Spectral gap of a quantum graph with ten vertices and 18 wires

The wires are AB, AD, AH, BC, BD, BE, FI, GH, GJ, HI of length 1; CD, CE, DF, EF, FG, GI, HJ, IJ of length 3. The Hamiltonian is −d²/dx², with ψ continuous and outgoing slopes that add up to zero at each vertex, so λ₁ = 0. Bound the gap λ₂. Does an extra wire raise it or lower it?

Bounds are rounded outwards (lower ones down, upper ones up). Percentages and ratios come from the printed bounds.

No single cut disconnects the graph, so rearrangement compares it with a ring of the same length 34: λ₂ ≥ π²/289 ≥ 0.0341.

From above, take ψ linear on each wire, with A = 4, B = 8, C = 11, D = 7, E = 9, F = −2, G = −8, H = −5, I = −6, J = −10.

wire | ℓ | ∫ψ′² | ∫ψ | ∫ψ²
AB | 1 | 16 | 6 | 112/3
AD | 1 | 9 | 11/2 | 31
AH | 1 | 81 | −1/2 | 7
BC | 1 | 9 | 19/2 | 91
BD | 1 | 1 | 15/2 | 169/3
BE | 1 | 1 | 17/2 | 217/3
CD | 3 | 16/3 | 27 | 247
CE | 3 | 4/3 | 30 | 301
DF | 3 | 27 | 15/2 | 39
EF | 3 | 121/3 | 21/2 | 67
FG | 3 | 12 | −15 | 84
FI | 1 | 16 | −4 | 52/3
GH | 1 | 9 | −13/2 | 43
GI | 3 | 4/3 | −21 | 148
GJ | 1 | 4 | −9 | 244/3
HI | 1 | 1 | −11/2 | 91/3
HJ | 3 | 25/3 | −45/2 | 175
IJ | 3 | 16/3 | −24 | 196
all | 34 | 248 | 4 | 1724

With its mean removed, λ₂ ≤ 248/(1724 − 4²/34) = 1054/7325 ≤ 0.1439.

On all such functions, ∫ψ′² − 0.141∫ψ² has the diagonal (2.859, 3.812, 1.338, 2.291, 1.338, 1.53, 2.291, 3.051, 2.291, 1.338) and the off-diagonals −1.0235 for ℓ = 1 and −0.4038 for ℓ = 3. Of its pivots 2.86, 3.45, 1.03, 0.718, −0.767, 2.48, 2.22, 2.76, 1.44, 0.039, one is negative, so these functions' gap exceeds 0.141. The rest of a general ψ vanishes at the vertices, adds its energy without a cross term, and costs at least π²/9. By Cauchy–Schwarz, 1/λ₂ ≤ 1/0.141 + 9/π², so λ₂ ≥ 0.1249. Dividing the wires into equal elements, the same two arguments give:

length | nodes | lower | upper | width/upper | time
1 | 26 | 0.1320 | 0.1339 | 1.4% | 2 ms
1/2 | 60 | 0.13230 | 0.13275 | 0.34% | 4 ms
1/4 | 128 | 0.13236 | 0.13248 | 0.091% | 10 ms
1/8 | 264 | 0.132379 | 0.132408 | 0.022% | 50 ms

On a wire of length ℓ, a solution of energy k² is fixed by its end values, which allows an exact count. The number of levels below k² is Σ⌊kℓ/π⌋ plus the number of negative Gaussian pivots of the vertex matrix with diagonal Σ cot kℓ and off-diagonals −1/sin kℓ.

Here every kℓ is below π, so only the pivots count.

k | pivots, A to J | count
0.36384 | 7.88, 9.50, 2.83, 1.97, −2.18, 6.79, 6.10, 7.53, 3.92, 0.00029 | 1
0.36385 | 7.88, 9.50, 2.83, 1.97, −2.18, 6.79, 6.10, 7.53, 3.92, −0.00014 | 2

The count alone gives 0.1323795 ≤ λ₂ ≤ 0.1323869, and its lower bound is 3.9 times the first one.

An extra wire adds both a connection and some length. The same count is repeated for four of the 45 pairs of vertices, starting where the trial ψ differs most.

added | ℓ | trial ψ at its vertices | new λ₂ ≥ | new λ₂ ≤ | change of midpoint
CJ | 1 | 11, −10 | 0.24826 | 0.24827 | +88%
CJ | 3 | 11, −10 | 0.18222 | 0.18223 | +38%
CJ | 8 | 11, −10 | 0.13369 | 0.13370 | +0.99%
BI | 1 | 8, −6 | 0.19398 | 0.19399 | +47%
BI | 3 | 8, −6 | 0.15783 | 0.15784 | +19%
BI | 8 | 8, −6 | 0.13291 | 0.13292 | +0.40%
FJ | 1 | −2, −10 | 0.14082 | 0.14083 | +6.4%
FJ | 3 | −2, −10 | 0.13059 | 0.13060 | −1.4%
FJ | 8 | −2, −10 | 0.10338 | 0.10339 | −22%
FH | 1 | −2, −5 | 0.13320 | 0.13321 | +0.62%
FH | 3 | −2, −5 | 0.13040 | 0.13041 | −1.5%
FH | 8 | −2, −5 | 0.11641 | 0.11642 | −12%

Among these, the largest rise is 88%, for CJ of length 1, and the largest fall is 22%, for FJ of length 8.